Barta and Temple with polynomials for a Coulomb-plus-linear potential in a ball

(a) A particle in the unit ball, with ψ = 0 on the boundary, has H = −∇² + V with V = 4r − 1/r (ħ²/2m = 1). E₀ is its lowest energy. Enclose E₀.
(b) As in (a), with V = 8r − 1/r.
(c) As in (a), with V = 20r − 1/r.

Bounds are rounded outwards (lower ones down, upper ones up), the second level without V is rounded down, and energy variances are rounded up. Gaps and percentages come from the rounded numbers as printed.

(a) The ground state has no node, so work among radial states. Here ∇²ψ = ψ″ + 2ψ′/r, with weight r².

If ψ > 0 inside, Barta's inequality gives E₀ ≥ inf U, where U = Hψ/ψ.

For ψ = (1 − r)(1 − 2r/5) = 1 − 7r/5 + 2r²/5, Hψ = 9/(5r) − 1 + 18r/5 − 28r²/5 + 8r³/5, and
  r(1 − r)(5 − 2r)(U − 8) = 9 − 45r + 74r² − 44r³ + 8r⁴ = (r − 1/2)²[(1 − r)(28 − 8r) + 8] ≥ 0
so E₀ ≥ 8.

For ψ = (1 − r)(1 − r²/3) = 1 − r − r²/3 + r³/3, Hψ = 1/r + 3 + r/3 − 13r²/3 − 4r³/3 + 4r⁴/3, and
  r(3 − r²)(U − 43/5) = 3 − 69r/5 + 13r² + 43r³/5 − 4r⁴ = (r − 2/5)²[r(27/5 − 4r) + 7611/500] + (1369/500)(r − 84/185)² ≥ 0
so E₀ ≥ 43/5 = 8.6.

Without V the second level of this sector is 4π² > 39. As for hydrogen, −(1/10)∇² − 1/r ≥ −(1/2)²/(1/10) = −5/2, which leaves 9/10 of the kinetic energy. As
  V + 1/r = 4r ≥ 0
H's second level is E₁ ≥ 351/10 − 5/2 > 32 = ρ. If E₁ ≥ ρ, then (H − E₀)(H − ρ) ≥ 0, so a state of mean energy η < ρ and variance σ² gives Temple's bounds η − σ²/(ρ − η) ≤ E₀ ≤ η.

For ψ = 1 − 2r/3 − r² + 2r³/3, (H − 9)ψ = 1/(3r) − 7/3 + 3r + 17r²/3 − 10r³ + 8r⁴/3. Averaging over the normalized measure, ⟨rⁿ⟩ = 3/(n + 3). Then
  ‖ψ‖² = ⟨1 − 4r/3 − 14r²/9 + 8r³/3 + r⁴/9 − 4r⁵/3 + 4r⁶/9⟩ = 1 − 1 − 14/15 + 4/3 + 1/21 − 1/2 + 4/27 = 181/1890
  (ψ, (H − 9)ψ) = ⟨1/(3r) − 23/9 + 38r/9 + 56r²/9 − 55r³/3 + 17r⁴/3 + 12r⁵ − 28r⁶/3 + 16r⁷/9⟩ = 1/2 − 23/9 + 19/6 + 56/15 − 55/6 + 17/7 + 9/2 − 28/9 + 8/15 = 1/35
  ‖(H − 9)ψ‖² = ⟨1/(9r²) − 14/(9r) + 67/9 − 92r/9 − 217r²/9 + 742r³/9 − 121r⁴/3 − 292r⁵/3 + 1172r⁶/9 − 160r⁷/3 + 64r⁸/9⟩ = 1/3 − 7/3 + 67/9 − 23/3 − 217/15 + 371/9 − 121/7 − 73/2 + 1172/27 − 16 + 64/33 = 1963/20790
so η = 9 + (1/35)/(181/1890) = 1683/181 and σ² = (1963/20790)/(181/1890) − (54/181)² < 0.897. Thus E₀ ≥ 1683/181 − 0.897/(32 − 1683/181) > 9.2588.

So 9.2588 ≤ E₀ ≤ 9.2984, a gap of 0.40% of the kinetic energy (10.0). Numerically (uncertified) E₀ ≈ 9.29567. On the same scale the lower bounds 8.0000, 8.6000 and 9.2588 miss it by 13%, 7.0% and 0.37%, and the upper by 0.027%.

(b) For ψ = (1 − r)(1 − r/2) = 1 − 3r/2 + r²/2, Hψ = 2/r − 3/2 + 15r/2 − 12r² + 4r³, and
  r(2 − r)(U − 79/8) = 4 − 75r/4 + 207r²/8 − 8r³ = (r − 1/2)²(29/2 − 8r) + (27/8)(r − 1/3)² ≥ 0
so E₀ ≥ 79/8 = 9.875.

As for hydrogen, −(1/10)∇² − 1/r ≥ −(1/2)²/(1/10) = −5/2, which leaves 9/10 of the kinetic energy. As
  V + 1/r = 8r ≥ 0
H's second level is E₁ ≥ 351/10 − 5/2 > 32 = ρ.

For ψ = 1 − 3r/4 − 3r²/4 + r³/2, (H − 11)ψ = 1/(2r) − 23/4 + 11r + 7r²/4 − 23r³/2 + 4r⁴. Averaging over the normalized measure, ⟨rⁿ⟩ = 3/(n + 3). Then
  ‖ψ‖² = ⟨1 − 3r/2 − 15r²/16 + 17r³/8 − 3r⁴/16 − 3r⁵/4 + r⁶/4⟩ = 1 − 9/8 − 9/16 + 17/16 − 9/112 − 9/32 + 1/12 = 65/672
  (ψ, (H − 11)ψ) = ⟨1/(2r) − 49/8 + 239r/16 − 31r²/16 − 383r³/16 + 269r⁴/16 + 13r⁵/2 − 35r⁶/4 + 2r⁷⟩ = 3/4 − 49/8 + 717/64 − 93/80 − 383/32 + 807/112 + 39/16 − 35/12 + 3/5 = 31/1344
  ‖(H − 11)ψ‖² = ⟨1/(4r²) − 23/(4r) + 705/16 − 499r/4 + 715r²/8 + 699r³/4 − 4735r⁴/16 + 191r⁵/4 + 585r⁶/4 − 92r⁷ + 16r⁸⟩ = 3/4 − 69/8 + 705/16 − 1497/16 + 429/8 + 699/8 − 14205/112 + 573/32 + 195/4 − 138/5 + 48/11 = 2643/12320
so η = 11 + (31/1344)/(65/672) = 1461/130 and σ² = (2643/12320)/(65/672) − (31/130)² < 2.17. Thus E₀ ≥ 1461/130 − 2.17/(32 − 1461/130) > 11.133.

So 11.133 ≤ E₀ ≤ 11.239, a gap of 1.0% of the kinetic energy (10.1). Numerically (uncertified) E₀ ≈ 11.1811. On the same scale the lower bounds 9.875 and 11.133 miss it by 13% and 0.48%, and the upper by 0.57%.

(c) For ψ = (1 − r)(1 − r/2) = 1 − 3r/2 + r²/2, Hψ = 2/r − 3/2 + 39r/2 − 30r² + 10r³, and
  r(2 − r)(U − 72/5) = 4 − 139r/5 + 272r²/5 − 20r³ = (r − 3/10)²(75/2 − 20r) + (49/10)(r − 5/14)² ≥ 0
so E₀ ≥ 72/5 = 14.4.

As for hydrogen, −(1/10)∇² − 1/r ≥ −(1/2)²/(1/10) = −5/2, which leaves 9/10 of the kinetic energy. As
  V + 1/r = 20r ≥ 0
H's second level is E₁ ≥ 351/10 − 5/2 > 32 = ρ.

For ψ = 1 − r − r²/2 + r³/2, (H − 17)ψ = 1/r − 13 + 63r/2 − 12r² − 37r³/2 + 10r⁴. Averaging over the normalized measure, ⟨rⁿ⟩ = 3/(n + 3). Then
  ‖ψ‖² = ⟨1 − 2r + 2r³ − 3r⁴/4 − r⁵/2 + r⁶/4⟩ = 1 − 3/2 + 1 − 9/28 − 3/16 + 1/12 = 25/336
  (ψ, (H − 17)ψ) = ⟨1/r − 14 + 44r − 73r²/2 − 115r³/4 + 201r⁴/4 − 27r⁵/4 − 57r⁶/4 + 5r⁷⟩ = 3/2 − 14 + 33 − 219/10 − 115/8 + 603/28 − 81/32 − 19/4 + 3/2 = −23/1120
  ‖(H − 17)ψ‖² = ⟨1/r² − 26/r + 232 − 843r + 5069r²/4 − 255r³ − 2563r⁴/2 + 1074r⁵ + 409r⁶/4 − 370r⁷ + 100r⁸⟩ = 3 − 39 + 232 − 2529/4 + 15207/20 − 255/2 − 7689/14 + 1611/4 + 409/12 − 111 + 300/11 = 568/1155
so η = 17 + (−23/1120)/(25/336) = 4181/250 and σ² = (568/1155)/(25/336) − (69/250)² < 6.54. Thus E₀ ≥ 4181/250 − 6.54/(32 − 4181/250) > 16.29.

So 16.29 ≤ E₀ ≤ 16.73, a gap of 4.1% of the kinetic energy (10.7). Numerically (uncertified) E₀ ≈ 16.625. On the same scale the lower bounds 14.40 and 16.29 miss it by 21% and 3.1%, and the upper by 0.98%.